Bounds on the width of the lowest band of a planar rotor in the potential −4 cos φ − 2 cos 4φ

A planar rotor has H = (n − g)² + V in units of its rotational constant, with V = −4 cos φ − 2 cos 4φ and n = −i d/dφ on functions of period 2π. A flux of g quanta threads its ring. Bound the width of the lowest band, Δ, which is the ground energy at g = ½ minus that at g = 0.

Bounds, including derived ones, are rounded outwards (lower ones down, upper ones up). The relative width of Δ's interval comes from the printed numbers.

Gauging g away makes ψ periodic at g = 0 and antiperiodic at g = ½. Let E₀ be the lowest periodic level, and E₊ and E₋ the lowest even and odd antiperiodic ones, so that Δ = min(E₊, E₋) − E₀. In z = cos φ, V = −16z⁴ + 16z² − 4z − 2. Each of these states has the sign of a known function G, so μₜ = ∫zᵗ Gψ dφ are moments of a positive measure (Handy and Bessis). Write (H − E)Gh = GR, with primes for d/dz. Then ∫GRψ = 0 for h = zᵗ is their recursion, and their Hankel minors are nonnegative.
For E₀, with G = 1 and μ₀ = 1:
  R = (z² − 1)h″ + zh′ + (−16z⁴ + 16z² − 4z − 2 − E)h
  −16μₜ₊₄ + 16μₜ₊₂ − 4μₜ₊₁ + [(t² − 2) − E]μₜ − t(t − 1)μₜ₋₂ = 0
  μ₄ = (−2 − E − 4μ₁ + 16μ₂)/16
  μ₅ = (−μ₁ − Eμ₁ − 4μ₂ + 16μ₃)/16
  μ₆ = (−4 − E − 4μ₁ + 18μ₂ − Eμ₂ − 4μ₃)/16
  μ₂μ₄ − μ₃² = (−2μ₂ − Eμ₂ − 4μ₁μ₂ + 16μ₂² − 16μ₃²)/16 ≥ 0
For E₊, with G = cos(φ/2) and μ₀ = 1:
  R = (z² − 1)h″ + (2z − 1)h′ + (−16z⁴ + 16z² − 4z − 1.75 − E)h
  −16μₜ₊₄ + 16μₜ₊₂ − 4μₜ₊₁ + [0.25(4t² + 4t − 7) − E]μₜ − tμₜ₋₁ − t(t − 1)μₜ₋₂ = 0
  μ₄ = (−7 − 4E − 16μ₁ + 64μ₂)/64
  μ₅ = (−4 + μ₁ − 4Eμ₁ − 16μ₂ + 64μ₃)/64
  μ₆ = (−15 − 4E − 24μ₁ + 81μ₂ − 4Eμ₂ − 16μ₃)/64
  μ₂μ₄ − μ₃² = (−7μ₂ − 4Eμ₂ − 16μ₁μ₂ + 64μ₂² − 64μ₃²)/64 ≥ 0
For E₋, with G = sin(φ/2) and μ₀ = 1:
  R = (z² − 1)h″ + (2z + 1)h′ + (−16z⁴ + 16z² − 4z − 1.75 − E)h
  −16μₜ₊₄ + 16μₜ₊₂ − 4μₜ₊₁ + [0.25(4t² + 4t − 7) − E]μₜ + tμₜ₋₁ − t(t − 1)μₜ₋₂ = 0
  μ₄ = (−7 − 4E − 16μ₁ + 64μ₂)/64
  μ₅ = (4 + μ₁ − 4Eμ₁ − 16μ₂ + 64μ₃)/64
  μ₆ = (−15 − 4E − 8μ₁ + 81μ₂ − 4Eμ₂ − 16μ₃)/64
  μ₂μ₄ − μ₃² = (−7μ₂ − 4Eμ₂ − 16μ₁μ₂ + 64μ₂² − 64μ₃²)/64 ≥ 0

An h with R > 0 contradicts this, and so excludes E. For G = 1 and E = −2.7,
  h = −z⁶ − z⁵ − 0.4z² − 1.4z − 0.6
  h′ = −6z⁵ − 5z⁴ − 0.8z − 1.4
  h″ = −30z⁴ − 20z³ − 0.8
  R = 16z¹⁰ + 16z⁹ − 16z⁸ − 12z⁷ − 26.3z⁶ − 3.3z⁵ + 33.2z⁴ − 0.8z³ − 5.88z² + 0.02z + 0.38
R is positive for −1 < z < 1, with minimum 0.051 at z ≈ 0.910. Here h changes sign at z ≈ −0.486. Kept only where h < 0, so that hR < 0, the test function is a trial state of energy below E, so E₀ < −2.7.
For G = cos(φ/2) and E = −3.5,
  h = z⁴ − 0.5z² + 0.8
  h′ = 4z³ − z
  h″ = 12z² − 1
  R = −16z⁸ + 24z⁶ − 4z⁵ + 0.95z⁴ − 2z³ − 3.075z² − 2.2z + 2.4
R is positive for −1 < z < 1. As h > 0 too, the local energy E + R/h exceeds E, and E₊ > −3.5 (Barta).
The table has the best bounds found as more moments are used, each with an exactly checked h. Diagonalization guides the search for E.

moments up to | E₀ | E₊ | E₋ | Δ | seconds
z⁴ | [−6.1, 5.0] | [−5.8, 5.2] | [−5.8, 5.3] | ≤ 11.3 | 0.07
z⁶ | [−4.9, −0.3] | [−4.5, −0.4] | [−2.6, 1.6] | ≤ 4.5 | 0.08
z⁸ | [−3.5, −1.7] | [−3.29, −2.1] | [−0.9, 1.1] | ≤ 1.4 | 0.09
z¹⁰ | [−3.04, −2.75] | [−3.00, −2.79] | [0.03, 0.17] | ≤ 0.25 | 0.1
z¹² | [−2.925, −2.877] | [−2.913, −2.887] | [0.073, 0.136] | ≤ 0.038 | 0.1
z¹⁶ | [−2.90168, −2.90115] | [−2.90130, −2.90105] | [0.10787, 0.10855] | ≤ 0.00063 | 0.2
z²⁰ | [−2.9014169, −2.9014140] | [−2.9011814, −2.9011800] | [0.1082347, 0.1082384] | [0.0002326, 0.0002369] | 0.3
z²⁴ | [−2.901415450, −2.901415439] | [−2.901180731, −2.901180726] | [0.108236657, 0.108236670] | [0.000234708, 0.000234724] | 0.4

The last interval for Δ has a width of 6.8×10⁻⁵ times its midpoint. At g = ½ the ground state is even about φ = 0 in this gauge, and the first excitation energy lies in [3.009417383, 3.009417401].

The same method gives Δ as the moment of inertia is scaled, with V and the unit of energy kept. The factor 3 was not tried, as diagonalization gives too small a Δ there.

factor | Δ
0.5 | [0.00984133, 0.00984192]
1 | [0.000234708, 0.000234724]
2 | [0.00000081497, 0.00000081554]